7 repelling beads joined by 9 springs

Classical beads a to g move in a plane. Each of the springs ab, af, ag, bc, bg, cd, de, ef, fg has the energy r²/2, and each of the 21 pairs of beads adds 1/r², r being their distance. Springs can cross. Enclose the lowest energy E₀.

Bounds are rounded outwards (lower ones down, upper ones up), the best c down, and energies in other dimensions up. Unless stated otherwise, gaps come from the printed bounds, and shares of the gap are rounded so that they add up.

For any w > 0, 1/r² ≥ m(w) − wr²/2 with m = √(2w), and equality at w = 2/r⁴. Giving each pair a weight w leaves Σ m(w) plus a quadratic form in the positions, with the matrix Ω = L − L(w), where L is the springs' graph Laplacian and L(w) that of the weights. So Ω ⪰ 0 proves E₀ ≥ Σ m(w).

Equal weights. The degrees are 3, 3, 2, 2, 2, 3, 3, and det(λ − L) = λ(λ − 4)(λ² − 5λ + 5)(λ³ − 9λ² + 23λ − 14). Its lowest nonzero root, 0.8851, must cover the eigenvalue 7w of L(w), so w = 0.1264 (rounded down) and E₀ ≥ 10.55.

Paths. There are 9, 8, 4 pairs at graph distances D = 1, 2, 3. Try w = c/D⁴. By Cauchy–Schwarz a pair's r² is at most D times the sum of r² along a shortest path, so it loads each spring there by c/D³, shared equally among such paths. The loads, divided by c, are
bc ef: 1 + 3/8 + 2/27 = 1.4491
cd de: 1 + 2/8 + (5/3)/27 = 1.3117
ab af bg fg: 1 + (3/2)/8 + (7/6)/27 = 1.2307
ag: 1
Loads up to 1 keep Ω ⪰ 0, so c ≈ 0.6901. The unrounded c gives m ≈ 1.1748, 0.2937, 0.1305 and E₀ ≥ 13.44. Testing Ω directly allows c = 0.778, for 14.27.

Free weights. E is convex in the Gram matrix of the beads, so its minimum in 6 dimensions is easy to find, and its unrounded distances give the best w, here rounded down.
pairs | D | r | w | m | r in 2D
ab af bg fg | 1 | 1.288 | 0.726 | 1.2050 | 1.13–1.45
ag | 1 | 1.138 | 1.19 | 1.5427 | 1.04
bc ef | 1 | 1.365 | 0.575 | 1.0724 | 1.42
cd de | 1 | 1.319 | 0.66 | 1.1489 | 1.37
ac ae cg eg | 2 | 2.356 | 0.0649 | 0.3603 | 1.76–2.62
bd df | 2 | 2.286 | 0.0732 | 0.3826 | 2.39
bf | 2 | 1.921 | 0.146 | 0.5404 | 2.25
ce | 2 | 2.215 | 0.0831 | 0.4077 | 2.36
ad dg | 3 | 2.776 | 0.0336 | 0.2592 | 1.99–3.03
be cf | 3 | 2.474 | 0.0534 | 0.3268 | 2.71
Ω has the diagonal 0.195, 0.7, 0.499, 0.466, 0.499, 0.7, 0.195, and exact elimination finds only the positive pivots 0.195, 0.315, 0.123, 0.01, 0.005, 0.003. So E₀ ≥ 15.13. Weights of 14 digits (<0.01 s) give 15.14, and with the best of 150 descents in 2D,
15.14 ≤ E₀ ≤ 15.62.

Relative to the upper bound, the gap is 32% with equal weights, 14% with paths, 8.6% with the best c and 3.1% with free weights. The relaxed optimum spans 3 dimensions (numerically), with Σx² = 7.06, 4.30, 0.648 along its principal axes. The trial has Σx² = 6.87, 5.32. Of the gap, from unrounded values, 6.9% is the quadratic form Ω, and the tangents lose 93.1%, led by the rows of ab (32.4%), ac (30.1%) and ad (13.4%). The best energies found in 1D (22.28) and in 3D (15.15) obey the same bound.